A random-field ferromagnet on the triangular lattice, repeating every 12 sites

The infinite triangular lattice consists of the integer points (x, y), with metric R² = x² + xy + y². Spins σ = ±1 have H = −Σ J σσ′ − Σ η σ, with bonds on the pairs at R² = 1. The couplings have periods (4,0) and (0,3). Counting x from 0 along each row, the rows y = 0 to 2 of a cell are abcd, efgh, ijkl. Two letters name a bond, which may cross into the next cell. Unless listed, J = 1 and η = 0.

Sample 1: η = −2 on h; η = 3 on c, e, i; η = 4 on b; η = −6 on g.
Sample 2: η = −3 on a; η = 3 on h; η = 4 on j; η = −5 on c, d, g; η = −6 on k.
Sample 3: η = 2 on d; η = −3 on f; η = 4 on b; η = −5 on l; η = 5 on a; η = 6 on h.
Sample 4: η = 1 on a, g; η = −2 on k; η = 2 on b, h; η = 4 on c; η = −5 on i; η = 6 on d.

Bound each sample's ground-state energy per cell, E₀, over all configurations of the infinite lattice.

Per cell, E = −S + 2W, where S is the sum of the strengths |J| and |η|, and W is that sum over the broken (positive) terms. A path of bonds between opposite fields, written [a…b], must break a bond or an end's field. If such paths are weighted so that those through each term add to at most its strength, their total weight is at most W. Those tried here repeat no letter and have at most 6 terms.

Sample 1 has S = 57. Its shortest candidates have 3 terms ([cg], [eh]), and the best weights give W ≥ 2. Breaking cg, eh in every cell would pay for these, but gives [bfg] no break. Allowing up to 4 terms (27 candidates) gives 8.
The certificate puts weight 1 on [cg], [bkg], [bah], [elh], [ehg], [gdi], [gji], [gfi]. So E₀ ≥ −57 + 2·8 = −41.
Setting σ = +1 on the whole cell breaks g, h (a single letter is a field), so W = 8 and E₀ = −41. The shortest paths proved 25% of W. A ground state can break terms with spare strength only at zero density, and here these are ad, ae, ai, aj, bc, be, bf, bj, cd, cf, ck, cl, dh, dl, ef, ei, fj, hk, il, jk, kl, b, c, e.

Sample 2 has S = 67. Its shortest candidates have 3 terms ([ah], [aj], [dh], [gh], [gj], [hk], [jk]), and the best weights give W ≥ 6. Breaking aj, gj, jk, h in every cell would pay for these, but gives [aij] no break. Allowing up to 4 terms (33 candidates) gives 7.
The certificate puts weight 1 on [aj], [ah], [dh], [gj], [hk], [jk], [abj]. So E₀ ≥ −67 + 2·7 = −53.
Setting σ = −1 on the whole cell breaks h, j, so W = 7 and E₀ = −53. The shortest paths proved 86% of W.

Sample 3 has S = 61. Its shortest candidates have 3 terms ([bf], [dl], [hl]), and the best weights give W ≥ 3. Breaking bf, dl, hl in every cell would pay for these, but gives [ael] no break. Allowing up to 4 terms (28 candidates) gives 8.
The certificate puts weight 1 on [bf], [dl], [hl], [ail], [ajf], [dgf], [hkl], [hel]. So E₀ ≥ −61 + 2·8 = −45.
Setting σ = +1 on the whole cell breaks f, l, so W = 8 and E₀ = −45. The shortest paths proved 38% of W.

Sample 4 has S = 59. Its shortest candidates have 3 terms ([ai], [bk], [ck], [di], [gk], [hk]), and the best weights give W ≥ 4. Breaking ai, di, k in every cell would pay for these, but gives [aei] no break. Allowing up to 4 terms (42 candidates) gives 7.
The certificate puts weight 1 on [ai], [bk], [di], [hk], [bfi], [cli], [hei]. So E₀ ≥ −59 + 2·7 = −45.
Setting σ = +1 on the whole cell breaks i, k, so W = 7 and E₀ = −45. The shortest paths proved 57% of W.

All this took 0.3 s, with the cell's paths already listed.